The Neumann gap of a polyomino of 17 squares

· · · · · · A
· B · · C D E
· F G H I · ·
J K L M N · ·
O · P Q · · ·

With ∂ψ/∂n = 0 on the boundary of these 17 unit squares, the continuum −∇² has λ₁ = 0. Bound λ₂. Refine the bounds with high-order elements.

Bounds are rounded outwards (lower ones down, upper ones up). Widths come from the printed bounds.

Let m be the mean of ψ on a square. Over adjacent pairs, Σ(m − m′)² ≤ ∫|∇ψ|², and the variance within the squares is at most ∫|∇ψ|²/π². Adding the variances between and within them gives 1/λ₂ ≤ 1/a + 1/π², where a is the gap of the squares' graph Laplacian.

Dropping FK, GL, IN and PQ leaves a tree. Join every pair of squares by its path. By Cauchy–Schwarz, 17/a is at most the largest total length of the paths through one link.

link | smaller side | sizes | each side's summed distances to it | total length
HM | JKLMNOPQ | 8, 9 | 14, 21 | 8×9 + 9×14 + 8×21 = 366
HI | ACDEI | 5, 12 | 10, 28 | 5×12 + 12×10 + 5×28 = 320
LM | JKLOP | 5, 12 | 7, 32 | 5×12 + 12×7 + 5×32 = 304
CI | ACDE | 4, 13 | 6, 40 | 4×13 + 13×6 + 4×40 = 290
CD | ADE | 3, 14 | 3, 53 | 3×14 + 14×3 + 3×53 = 243
KL | JKO | 3, 14 | 3, 45 | 3×14 + 14×3 + 3×45 = 219
GH | BFG | 3, 14 | 3, 37 | 3×14 + 14×3 + 3×37 = 195
DE | AE | 2, 15 | 1, 67 | 2×15 + 15×1 + 2×67 = 179
JK | JO | 2, 15 | 1, 59 | 2×15 + 15×1 + 2×59 = 163
FG | BF | 2, 15 | 1, 51 | 2×15 + 15×1 + 2×51 = 147
AE | A | 1, 16 | 0, 82 | 16 + 82 = 98
JO | O | 1, 16 | 0, 74 | 16 + 74 = 90
BF | B | 1, 16 | 0, 66 | 16 + 66 = 82
LP | P | 1, 16 | 0, 50 | 16 + 50 = 66
MN | N | 1, 16 | 0, 43 | 16 + 43 = 59
MQ | Q | 1, 16 | 0, 43 | 16 + 43 = 59

So a ≥ 17/366 and λ₂ ≥ 0.0462. The full Laplacian has the diagonal (1, 1, 2, 2, 2, 3, 3, 3, 3, 2, 3, 4, 4, 2, 1, 2, 2). With 0.104 taken off it, the pivots are 0.896, 0.896, 1.90, 1.37, 0.049, 1.78, 2.33, 2.47, −1.26, 1.90, 1.66, 2.44, 3.06, 2.56, 0.119, 1.08, 0.016. Only I's is negative, so a > 0.104 and λ₂ ≥ 0.102. From above, try a bilinear ψ with these corner values:

  ·   ·   ·   ·   ·   ·  21  21
  ·  −8  −8   ·   9  12  18  20
  ·  −8  −7  −3   4   9  17  20
−11  −9  −7  −3   1   2   ·   ·
−11 −10  −6  −4  −2   0   ·   ·
−11 −12  −5  −4  −4   ·   ·   ·

Summed from A to Q, ∫|∇ψ|² = (34 + 4 + 196 + 322 + 40 + 16 + 96 + 204 + 220 + 16 + 58 + 58 + 82 + 52 + 10 + 16 + 16)/6 = 240, ∫ψ² = (14416 + 2164 + 2698 + 7216 + 12676 + 2170 + 948 + 102 + 682 + 3790 + 2332 + 928 + 184 + 28 + 4360 + 820 + 448)/36 = 3109/2 and ∫ψ = 1/4. Without its mean, ψ gives λ₂ ≤ 0.155. On triangles of diameter h, Crouzeix–Raviart elements with Liu's correction, and conforming linear ones, give these lower and upper bounds:

h | edges | lower | upper | width/upper | time
1 | 116 | 0.119 | 0.155 | 23% | 30 ms
1/2 | 436 | 0.127 | 0.142 | 11% | 30 ms
1/4 | 1688 | 0.1314 | 0.1370 | 4.1% | 60 ms
1/8 | 6640 | 0.1330 | 0.1352 | 1.6% | 0.4 s (also bounding λ₃ to λ₆)

The finest mesh also proves λ₃ ≥ ρ = 0.385. For a normalized trial state u of energy Λ < ρ and a field σ with div σ = −Λu and σ·n = 0 on the walls, let η² = ∫|σ − ∇u|². Lehmann–Goerisch gives 1/λ₂ ≤ 1/Λ + ρη²/(Λ²(ρ − Λ)).

degree | triangles | η² | lower | upper Λ | width/upper | time
2 | 68 | 0.0042 | 0.1307 | 0.1370 | 4.6% | 40 ms
3 | 260, graded | 5.5×10⁻⁵ | 0.134005 | 0.134090 | 0.063% | 60 ms
4 | 452, graded | 1.5×10⁻⁶ | 0.1340488 | 0.1340512 | 0.0018% | 0.2 s